Bose–Hubbard model on the strained honeycomb lattice at filling 2

Each site of the infinite strained honeycomb lattice (zigzag chains, joined by vertical bonds) holds any number of bosons, n = b†b. A site has 2 zigzag bonds and 1 vertical bond.
H = −Σ_zigzag K_ij − ½ Σ_vertical K_ij + Σ u_i, with K_ij = b_i†b_j + h.c. and u = 3n(n − 1).
Bound e, the lowest energy per site at mean density ⟨n⟩ = 2.

Bounds and percentage ranges are rounded outwards (lower ends down, upper ends up). Gaps and other percentages come from the printed numbers.

Anderson's bound writes H as a sum of overlapping cluster Hamiltonians h, each at least its lowest level. A chemical potential handles the density: replacing u by v = u − 6n shifts e by −12. Each h conserves N = Σ n, so small N can be diagonalized (levels at or near the minimum are rounded down, to certified floors). For the tail of large N, h is bounded by a sum of one-site floors, since ±K_ij ≤ n_i + n_j.
A zigzag bond has h = −K₁₂ + 0.4(v₁ + v₂). On |2, 2⟩, |3, 1⟩, |4, 0⟩ (symmetrized) it is [−4.8, −2√3, 0; −2√3, −2.4, −2; 0, −2, 4.8]. For N = 0…5 the lowest levels are 0, −3.4, −5.932, −7.216, −7.3799, −6.344. For whole n the floor is 1.2n² − 4.6n ≥ 2n − 9 on each end, so h ≥ 2N − 18, which is at least −6 from N = 6 on.
A vertical bond has 1/2 times the h of a zigzag bond.
So e ≥ 12 − 7.3799 + 1/2 × (−3.69) ≥ 2.775.

For the star of bonds around a site, let h be 0.62u − 4.68n at the centre, plus the mean of 0.34u − 2.23n − K over its 2 zigzag neighbours, plus 0.04u − 0.16n − 0.25K for its vertical neighbour. For N = 0…13 the lowest levels are 0, −4.828, −6.871, −8.383, −9.503, −10.174, −10.574, −10.794, −10.8402, −10.719, −10.434, −9.987, −9.38, −8.614. For whole n the floor is 1.86n² − 7.79n ≥ n − 10.14 on the centre, 0.51n² − 2.125n ≥ n − 4.785 on each of 2 tips and 0.12n² − 0.53n ≥ n − 4.86 on one tip, so h ≥ N − 24.57, which is at least −10.57 from N = 14 on. The stars add up to H with u replaced by u − 7.07n, so e ≥ 14.14 − 10.8402 ≥ 3.299.

Trial states bound e from above. The best Gutzwiller product of one-site states that was found has probabilities P(0), P(1), … ≈ 0.010, 0.224, 0.542, 0.203, 0.020, 0.001, <0.001, … with |⟨b⟩| = 1.25. From its unrounded amplitudes, on-site energy 7.6561 and hopping −3.9058 give e ≤ 3.751. Products of clusters of 2 sites, holding 1/2 of the zigzag bonds, give 3.682. Those of 4 sites, holding 3/4 of the zigzag bonds, give 3.639.

In the table, a cluster's bonds first have equal weights within a class, each with its share of its ends. Then each u, n and bond gets its own weight. The chemical potential is optimized for every entry. Sectors up to the listed N are certified one by one, on symmetric states, which hold the lowest level by Perron–Frobenius. A double star is a bond and every bond that touches it. Gaps from the reweighted bounds to 3.639 are relative to T = 3.95, the size of the hopping energy in the cluster product.
clusters | sites | N ≤ | states in the largest sector | e ≥ (equal) | e ≥ (reweighted) | gap | seconds
bonds | 2, 2 | 24 | 13 | 2.775 | 2.775 | 22% | 0.2
stars | 4 | 15 | 444 | 3.279 | 3.300 | 8.6% | 1
double stars | 6, 6 | 22 | 40404 | 3.364 | 3.408 | 5.8% | 22
hexagons | 6 | 18 | 8536 | 3.342 | 3.343 | 7.5% | 1

Once averaged over the lattice's symmetries, a state has the same ⟨n⟩, ⟨u⟩ and ⟨K⟩ throughout each class, and reweighting exploits that. The optimum of the equally weighted double stars has these uncertified averages (leaving out a cluster whose bonds' best weights are nearly 0, where any missing share lies):
part | averages | its best share of the class's u or K
α: 2 sites of degree 3 | ⟨n⟩ = 2.00, ⟨u⟩ = 7.56 | 0.76
β: 2 sites of degree 1 | ⟨n⟩ = 1.99, ⟨u⟩ = 7.20 | 0.07
γ: 2 sites of degree 1 | ⟨n⟩ = 2.01, ⟨u⟩ = 7.42 | 0.16
1 zigzag bond α–α | ⟨K⟩ = 3.17 | 0.48
2 vertical bonds α–β | ⟨K⟩ = 3.20 | 0.99
2 zigzag bonds α–γ | ⟨K⟩ = 3.35 | 0.51
After reweighting, ⟨u⟩ = 7.48 on sites, ⟨K⟩ = 3.29 on zigzag bonds and ⟨K⟩ = 3.16 on vertical bonds. Leaving the weights of n, of u or of the bonds unoptimized gives 3.381, 3.374 or 3.376. With all weights free, also making equivalent sites agree on every P(n) up to n = 5 adds nothing visible. Thus 3.408 ≤ e ≤ 3.639, and the Gutzwiller bound is too high by 2.8% to 8.7% of T.

With the hopping scaled by s, using reweighted stars:
s | e ≥ | Gutzwiller e ≤ | its largest |⟨b⟩|
1/4 | 5.814 | 6.000 | 0.29
1/2 | 5.189 | 5.511 | 1.08
3/4 | 4.300 | 4.690 | 1.20
5/4 | 2.242 | 2.747 | 1.28
3/2 | 1.148 | 1.700 | 1.30
2 | −1.111 | −0.480 | 1.33
As e is concave in s, the true hopping energy at s = 1 is at least (−1.111 − 3.639)/1 = −4.75 and at most (3.639 − 5.189)/0.5 = −3.1.